Bounding H² instead of H: the Majorana–Hubbard model on a tree of six sites

The γᵢ are Hermitian, with γᵢγⱼ + γⱼγᵢ = 2δᵢⱼ, and act on 8 states, of both fermion parities. A string is a Hermitian product such as iγ₁γ₂, and squares to 1. Enclose the lowest eigenvalue E₀ of
  (a) H = −2iγ₁γ₂ − iγ₂γ₃ − iγ₃γ₄ + iγ₄γ₅ + iγ₄γ₆ + γ₁γ₂γ₃γ₄ − 2γ₂γ₃γ₄γ₆
  (b) H = iγ₁γ₂ + iγ₂γ₃ + iγ₃γ₄ + iγ₄γ₅ + iγ₄γ₆ + γ₁γ₂γ₃γ₄ + γ₂γ₃γ₄γ₅ + γ₂γ₃γ₄γ₆

Bounds are rounded outwards (lower ones down, upper ones up). Percentages come from the rounded numbers as printed.

(a) A sum Σ aP of mutually anticommuting strings squares to Σ a², so it is at least −√(Σ a²). Splitting the terms into such groups,
  −2iγ₁γ₂ − 2γ₂γ₃γ₄γ₆ ≥ −√(4 + 4) = −2√2
  −iγ₂γ₃ − iγ₃γ₄ ≥ −√(1 + 1) = −√2
  γ₁γ₂γ₃γ₄ + iγ₄γ₅ + iγ₄γ₆ ≥ −√(1 + 1 + 1) = −√3
and E₀ ≥ −3√2 − √3 ≥ −5.9747.

In H², only commuting pairs leave cross terms:
  2(−2iγ₁γ₂)(−iγ₃γ₄) = −4γ₁γ₂γ₃γ₄
  2(−2iγ₁γ₂)(iγ₄γ₅) = 4γ₁γ₂γ₄γ₅
  2(−2iγ₁γ₂)(iγ₄γ₆) = 4γ₁γ₂γ₄γ₆
  2(−2iγ₁γ₂)(γ₁γ₂γ₃γ₄) = 4iγ₃γ₄
  2(−iγ₂γ₃)(iγ₄γ₅) = 2γ₂γ₃γ₄γ₅
  2(−iγ₂γ₃)(iγ₄γ₆) = 2γ₂γ₃γ₄γ₆
  2(−iγ₂γ₃)(γ₁γ₂γ₃γ₄) = 2iγ₁γ₄
  2(−iγ₂γ₃)(−2γ₂γ₃γ₄γ₆) = −4iγ₄γ₆
  2(−iγ₃γ₄)(γ₁γ₂γ₃γ₄) = 2iγ₁γ₂
  2(−iγ₃γ₄)(−2γ₂γ₃γ₄γ₆) = −4iγ₂γ₆
  2(iγ₄γ₆)(−2γ₂γ₃γ₄γ₆) = 4iγ₂γ₃
So H² = 13 − 4γ₁γ₂γ₃γ₄ + 4γ₁γ₂γ₄γ₅ + 4γ₁γ₂γ₄γ₆ + 4iγ₃γ₄ + 2γ₂γ₃γ₄γ₅ + 2γ₂γ₃γ₄γ₆ + 2iγ₁γ₄ − 4iγ₄γ₆ + 2iγ₁γ₂ − 4iγ₂γ₆ + 4iγ₂γ₃.

Grouping again,
  2iγ₁γ₂ + 2iγ₁γ₄ + 2γ₂γ₃γ₄γ₆ ≤ √(4 + 4 + 4) = 2√3
  4iγ₂γ₃ + 4iγ₃γ₄ + 4γ₁γ₂γ₄γ₆ ≤ √(16 + 16 + 16) = 4√3
  −4γ₁γ₂γ₃γ₄ + 4γ₁γ₂γ₄γ₅ + 2γ₂γ₃γ₄γ₅ − 4iγ₂γ₆ − 4iγ₄γ₆ ≤ √(16 + 16 + 4 + 16 + 16) = 2√17
Thus H² ≤ 13 + 6√3 + 2√17 and E₀ ≥ −5.6249.

For an upper bound, start from the uniform mixture with iγ₂γ₃ = 1, iγ₄γ₆ = −1. With c = cos θ and s = sin θ, U = exp(iθG/2) has U†PU = cP + i·sPG if P anticommutes with G. Apply U in turn for
  G = γ₁γ₃γ₄γ₆, c₁ = 4/5, s₁ = 3/5
  G = iγ₃γ₆, c₂ = 21/29, s₂ = −20/29
  G = iγ₁γ₆, c₃ = 24/25, s₃ = −7/25
  G = iγ₅γ₆, c₄ = 24/25, s₄ = −7/25
Only products of the fixed strings have nonzero means in the starting state, so ⟨iγ₁γ₂⟩ = s₁c₃ + c₁s₂s₃ = 2648/3625, ⟨iγ₂γ₃⟩ = c₁c₂ = 84/145, ⟨iγ₃γ₄⟩ = −s₂ = 20/29, ⟨iγ₄γ₅⟩ = c₂c₃s₄ = −3528/18125, ⟨iγ₄γ₆⟩ = −c₂c₃c₄ = −12096/18125, ⟨γ₁γ₂γ₃γ₄⟩ = s₁s₂c₃ + c₁s₃ = −2252/3625, ⟨γ₂γ₃γ₄γ₆⟩ = c₁c₃c₄ − s₁s₂s₃c₄ = 56736/90625. This gives ⟨H⟩ = −2·(2648/3625) − 84/145 − 20/29 − 3528/18125 − 12096/18125 − 2252/3625 − 2·(56736/90625) ≤ −5.4652.

Hence −5.6249 ≤ E₀ ≤ −5.4652, a gap of 2.9% of the trial energy's depth below the spectrum's mean (at 0). Numerically (uncertified) E₀ ≈ −5.5184, so the lower bound has 67% of the slack.

(b) Grouping the terms,
  iγ₁γ₂ + iγ₂γ₃ ≥ −√(1 + 1) = −√2
  iγ₃γ₄ + iγ₄γ₅ + iγ₄γ₆ ≥ −√(1 + 1 + 1) = −√3
  γ₁γ₂γ₃γ₄ + γ₂γ₃γ₄γ₅ + γ₂γ₃γ₄γ₆ ≥ −√(1 + 1 + 1) = −√3
and E₀ ≥ −√2 − 2√3 ≥ −4.8784.

The cross terms are
  2(iγ₁γ₂)(iγ₃γ₄) = −2γ₁γ₂γ₃γ₄
  2(iγ₁γ₂)(iγ₄γ₅) = −2γ₁γ₂γ₄γ₅
  2(iγ₁γ₂)(iγ₄γ₆) = −2γ₁γ₂γ₄γ₆
  2(iγ₁γ₂)(γ₁γ₂γ₃γ₄) = −2iγ₃γ₄
  2(iγ₂γ₃)(iγ₄γ₅) = −2γ₂γ₃γ₄γ₅
  2(iγ₂γ₃)(iγ₄γ₆) = −2γ₂γ₃γ₄γ₆
  2(iγ₂γ₃)(γ₁γ₂γ₃γ₄) = −2iγ₁γ₄
  2(iγ₂γ₃)(γ₂γ₃γ₄γ₅) = −2iγ₄γ₅
  2(iγ₂γ₃)(γ₂γ₃γ₄γ₆) = −2iγ₄γ₆
  2(iγ₃γ₄)(γ₁γ₂γ₃γ₄) = −2iγ₁γ₂
  2(iγ₃γ₄)(γ₂γ₃γ₄γ₅) = −2iγ₂γ₅
  2(iγ₃γ₄)(γ₂γ₃γ₄γ₆) = −2iγ₂γ₆
  2(iγ₄γ₅)(γ₂γ₃γ₄γ₅) = −2iγ₂γ₃
  2(iγ₄γ₆)(γ₂γ₃γ₄γ₆) = −2iγ₂γ₃
So H² = 8 − 2γ₁γ₂γ₃γ₄ − 2γ₁γ₂γ₄γ₅ − 2γ₁γ₂γ₄γ₆ − 2iγ₃γ₄ − 2γ₂γ₃γ₄γ₅ − 2γ₂γ₃γ₄γ₆ − 2iγ₁γ₄ − 2iγ₄γ₅ − 2iγ₄γ₆ − 2iγ₁γ₂ − 2iγ₂γ₅ − 2iγ₂γ₆ − 4iγ₂γ₃.

Grouping again,
  −2iγ₁γ₂ − 4iγ₂γ₃ − 2iγ₂γ₅ − 2iγ₂γ₆ ≤ √(4 + 16 + 4 + 4) = 2√7
  −2iγ₁γ₄ − 2iγ₃γ₄ − 2iγ₄γ₅ − 2iγ₄γ₆ ≤ √(4 + 4 + 4 + 4) = 4
  −2γ₁γ₂γ₃γ₄ − 2γ₁γ₂γ₄γ₅ − 2γ₂γ₃γ₄γ₅ ≤ √(4 + 4 + 4) = 2√3
  −2γ₁γ₂γ₄γ₆ − 2γ₂γ₃γ₄γ₆ ≤ √(4 + 4) = 2√2
Thus H² ≤ 12 + 2√2 + 2√3 + 2√7 and E₀ ≥ −4.8564.

For an upper bound, start from the uniform mixture with iγ₂γ₃ = iγ₄γ₆ = −1. Apply U in turn for
  G = iγ₅γ₆, c₁ = 21/29, s₁ = −20/29
  G = iγ₂γ₄, c₂ = 12/13, s₂ = −5/13
  G = iγ₁γ₆, c₃ = 4/5, s₃ = 3/5
  G = iγ₁γ₃, c₄ = 12/13, s₄ = 5/13
Then ⟨iγ₁γ₂⟩ = c₁s₂s₃c₄ − c₂s₄ = −192/377, ⟨iγ₂γ₃⟩ = −c₂c₄ − c₁s₂s₃s₄ = −297/377, ⟨iγ₃γ₄⟩ = s₂c₄ − c₁c₂s₃s₄ = −192/377, ⟨iγ₄γ₅⟩ = s₁c₂ = −240/377, ⟨iγ₄γ₆⟩ = −c₁c₂c₃ = −1008/1885, ⟨γ₁γ₂γ₃γ₄⟩ = −c₁s₃ = −63/145, ⟨γ₂γ₃γ₄γ₅⟩ = s₁c₄ = −240/377, ⟨γ₂γ₃γ₄γ₆⟩ = −c₁c₃c₄ = −1008/1885. This gives ⟨H⟩ = −192/377 − 297/377 − 192/377 − 240/377 − 1008/1885 − 63/145 − 240/377 − 1008/1885 = −1728/377 ≤ −4.5835.

Hence −4.8564 ≤ E₀ ≤ −4.5835, a gap of 6.0% of the trial energy's depth below the spectrum's mean (at 0). Numerically E₀ ≈ −4.6056, so the lower bound has 92% of the slack.